A trapped electron with 42 nuclei, in a field

An electron spin 1/2 has H = 2000 Sᶻ + Σ A S·I (model values, MHz) with 6 × ³⁹K (I = 3/2, A = 15), 12 × ¹⁹F (I = 1/2, A = 12) and 24 × ³⁵Cl (I = 3/2, A = 6). Bound the lowest energy E at M = Sᶻ + Σ Iᶻ = −61/2, 1/2 and 51/2.

Bounds are rounded outwards (lower ones down, upper ones up), and the pieces' minima and the coefficients in Hψ/ψ are rounded down. Gains and percentages come from the printed bounds.

A star of bonds has no sign problem, so by Perron–Frobenius each group's total spin K is maximal in the lowest state, K = (9, 6, 36). Give each a piece A S·K + βSᶻ − μm, with m = Sᶻ + Kᶻ. These sum to H − μM if Σβ = 2000 + 2μ, and then E ≥ μM + the sum of their minima. Their lower Breit–Rabi levels are −A/4 − μm − ½√(A²(K+½)² + 2Aβm + β²), or AK/2 ± β/2 − μm in the stretched states m = ±(K+½). With μ = 0, β = (843, 571, 586) gives E ≥ −490.043 − 322.178 − 401.811 = −1214.032 at every M.

Barta's bound is E ≥ min Hψ/ψ for any ψ > 0, with the off-diagonal elements made negative. View a group as 2K qubits with n up, and take ψ = Π zⁿ. To the diagonal energy, flip-flops add −Σ|A|z(2K − n)/2 with the electron up, and −Σ|A|n/(2z) with it down.

M = −61/2. The basis state Sᶻ = −1/2, Kᶻ = (9, −3, −36) gives E ≤ −(2000 + 15×9 − 12×3 − 6×36)/2 = −941.5. With μ = −6.3 the minima are:
  A = 15, β = 684, at m = 17/2: −3.75 + 53.55 − ½√(142.5² + 174420 + 684²) ≥ −357.196
  A = 12, β = 897, at m = −7/2: −3 − 22.05 − ½√(78² − 75348 + 897²) ≥ −453.812
  A = 6, β = 406.4, at m = −73/2 (stretched): 108 − 203.2 − 229.95 ≥ −325.150
So E ≥ −357.196 − 453.812 − 325.150 + 192.15 = −944.008. With z = (10, 4.8, 0.71), Hψ/ψ is at least:
  electron up, Σn = 20: −1060.46 + 82.5n₁ + 34.8n₂ + 5.13n₃, least at (0, 0, 20): −957.86
  electron down, Σn = 21: −788.5 − 8.25n₁ − 7.25n₂ − 7.226n₃, least at (18, 3, 0): −958.75
So E ≥ −958.75 by Barta. Diagonalizing 394 states certifies [−943.285, −943.284], with ⟨Kᶻ⟩ ≈ (8.37, −2.46, −35.91).

M = 1/2. The basis state Sᶻ = −1/2, Kᶻ = (9, 6, −14) gives E ≤ −(2000 + 15×9 + 12×6 − 6×14)/2 = −1061.5. With μ = −3.15 the minima are:
  A = 15, β = 307, at m = 17/2: −3.75 + 26.775 − ½√(142.5² + 78285 + 307²) ≥ −196.543
  A = 12, β = 219, at m = 11/2: −3 + 17.325 − ½√(78² + 28908 + 219²) ≥ −129.683
  A = 6, β = 1467.7, at m = −29/2: −1.5 − 45.675 − ½√(219² − 255379.8 + 1467.7²) ≥ −744.801
So E ≥ −196.543 − 129.683 − 744.801 − 1.575 = −1072.602. With z = (7.5, 7.5, 7.7), Hψ/ψ is at least:
  electron up, Σn = 51: −2427.2 + 63.75n₁ + 51n₂ + 26.1n₃, least at (0, 0, 51): −1096.1
  electron down, Σn = 52: −788.5 − 8.5n₁ − 6.8n₂ − 3.39n₃, least at (18, 12, 22): −1097.68
So E ≥ −1097.68 by Barta. Diagonalizing 494 states certifies [−1067.979, −1067.978], with ⟨Kᶻ⟩ ≈ (8.83, 5.83, −13.66).

M = 51/2. The basis state Sᶻ = −1/2, Kᶻ = (9, 6, 11) gives E ≤ −(2000 + 15×9 + 12×6 + 6×11)/2 = −1136.5. With μ = −2.84 the minima are:
  A = 15, β = 326.32, at m = 17/2: −3.75 + 24.14 − ½√(142.5² + 83211.6 + 326.32²) ≥ −208.741
  A = 12, β = 233, at m = 11/2: −3 + 15.62 − ½√(78² + 30756 + 233²) ≥ −138.318
  A = 6, β = 1435, at m = 23/2: −1.5 + 32.66 − ½√(219² + 198030 + 1435²) ≥ −727.987
So E ≥ −208.741 − 138.318 − 727.987 − 72.42 = −1147.466. With z = (11, 14, 29), Hψ/ψ is at least:
  electron up, Σn = 76: −7968.5 + 90n₁ + 90n₂ + 90n₃, least at (18, 12, 46): −1128.5
  electron down, Σn = 77: −788.5 − 8.182n₁ − 6.429n₂ − 3.104n₃, least at (18, 12, 47): −1158.812
So E ≥ −1158.812 by Barta. Diagonalizing 469 states certifies [−1142.8423, −1142.8422], with ⟨Kᶻ⟩ ≈ (8.87, 5.88, 11.26).

Each bound's distance from the upper end of E's enclosure, relative to that end's gain below the basis state. The last two bounds optimize a log ψ that is quadratic in the n's:
M | gain | pieces | Barta | quadratic, lower | quadratic, upper
−61/2 | 1.784 | 41% | 867% | −944.33 (59%) | −943.262 (1.2%)
1/2 | 6.478 | 71% | 459% | −1071.26 (51%) | −1067.967 (0.17%)
51/2 | 6.3422 | 73% | 252% | −1145.44 (41%) | −1142.8350 (0.11%)